Two qubits, and one mode with transverse coupling

With Pauli matrices X, Y, Z and an untruncated oscillator a, in units of a's quantum,
H = 0.5(Z₁ + Z₂) + a†a + (0.4X₁ + 0.2X₂)(a + a†).
Bound the ground energy E from below, by sums of squares and by constraints on the ground state's moments.

Bounds are rounded outwards (lower ones down, upper ones up). Gaps and percentages come from the printed numbers.

H is real and commutes with Z₁Z₂(−1)^(a†a). A Ritz state with up to 8 quanta gives E ≤ −1.11315142, which is S ≈ 0.113 below the uncoupled level at −1.000. Dropping the square A†A with A = 0.4X₁ + 0.2X₂ + a leaves −0.2 + 0.5(Z₁ + Z₂) − 0.16X₁X₂, so E ≥ −1.2128, a gap of 0.88 S.

Any other squares A†A may be dropped too, if what remains acts on the qubits alone. Letting A combine a, a† and qubit operators of the same symmetry gives −1.1162, closing 97% of that gap. Further terms in A, the best pair first, with the runners-up in brackets:
X₁X₂a and X₁X₂a†: −1.113168, 99.98% closed (in their place, the pair with Z₁a would reach about −1.113361 and that with Z₁Z₂a −1.113485).

Pruned and rounded, such a certificate is H = R + Σ Qᵢⱼvᵢ†vⱼ, with Q positive semidefinite and given by its lower triangle:
v = (X₂, iY₂, X₁Z₂, iY₁Z₂, iZ₁Y₂, a, a†, X₁X₂a, X₁X₂a†),
Q = [0.366; −0.248, 0.29; −0.066, 0.164, 0.133; 0.003, −0.126, −0.125, 0.132; −0.003, 0.127, 0.125, −0.131, 0.132; 0.149, −0.165, −0.093, 0.058, −0.058, 0.222; 0.051, −0.086, −0.061, 0.055, −0.055, 0.041, 0.031; 0.45, −0.239, −0.018, −0.052, 0.052, 0.03, 0.041, 0.716; −0.05, 0.085, 0.061, −0.055, 0.055, −0.041, −0.03, −0.041, 0.031].
Expanding reproduces H's terms with oscillators, here up to adjoints:
X₁a: 0.45 − 0.05 = 0.4
X₂a: 0.149 + 0.051 = 0.2
a†a: 0.222 + 0.031 + 0.716 + 0.031 = 1
iY₂a: 0.165 − 0.086 − 0.018 − 0.061 = 0
X₁Z₂a: 0.239 − 0.085 − 0.093 − 0.061 = 0
iY₁Z₂a: −0.058 + 0.055 − 0.052 + 0.055 = 0
iZ₁Y₂a: 0.052 − 0.055 + 0.058 − 0.055 = 0
a²: 0.041 − 0.041 = 0
X₁X₂a²: −0.041 + 0.041 = 0
X₁X₂a†a: 2·0.03 − 2·0.03 = 0
What remains is R = −1.115 − 0.004(Z₁ − Z₂) − 0.006(X₁X₂ + Y₁Y₂ + Z₁Z₂), whose lowest eigenvalue gives E ≥ −1.124. This short version closes 89% of the first gap.

Allowing every A that is linear in the oscillator is the same as minimizing ⟨H⟩ over moments of degree 2 with all ⟨A†A⟩ ≥ 0, and gives −1.11315145. An eigenstate also has ⟨[H, O]⟩ = 0.
A ground state has ⟨O†[H, O]⟩ ≥ 0 as well, since O cannot lower its energy. One case limits the fourth moment:
O = a²: ⟨0.8X₁a†²a + 0.4X₂a†²a + 2a†²a²⟩ ≤ 0.

In the table O runs over the products whose commutator fits the degree, and ⟨Oᵢ†[H, Oⱼ]⟩ is a positive matrix.
constraints | moments | lower bound | gap/S | time
degree 2: squares | 27 | −1.11315145 | 2.7e-7 | 20 ms
and [H, O] | 27 | −1.11315144 | 1.8e-7 | 20 ms
and O†[H, O] | 27 | −1.11315144 | 1.8e-7 | 50 ms
degree 4: squares alone | 65 | −1.11315145 | 2.7e-7 | 30 ms
and O†[H, O] for O = a² | 65 | −1.11315145 | 2.7e-7 | 40 ms
and [H, O] | 65 | −1.11315144 | 1.8e-7 | 40 ms
and O†[H, O] | 65 | −1.11315143* | 8.8e-8 | 80 ms
*Proved, but the solver was too inaccurate to tell whether these constraints give more.
Squares of degree 4 alone gain nothing, as their quartic terms cannot cancel. The solver's residuals are bounded with the ground state's ‖aᵏψ‖ ≤ 0.6ᵏ, which follows from taking those powers for O. Maximizing ⟨H⟩ under the last row's constraints gives E ≤ −1.1131514 with no trial state.

With ⟨H⟩ held below the Ritz bound, the sixth row encloses these moments of the equal mixture of ground states:
moment | first row's optimum (uncertified) | proved
⟨Z₁⟩ | −0.902 | [−0.9025, −0.9024]
⟨Z₂⟩ | −0.965 | [−0.9649, −0.9648]
⟨X₁a⟩ | −0.245 | [−0.2446, −0.2445]
⟨X₂a⟩ | −0.152 | [−0.1521, −0.1520]
⟨a²⟩ | 0.128 | [0.1282, 0.1283]
⟨a†a⟩ | 0.077 | [0.0769, 0.0771]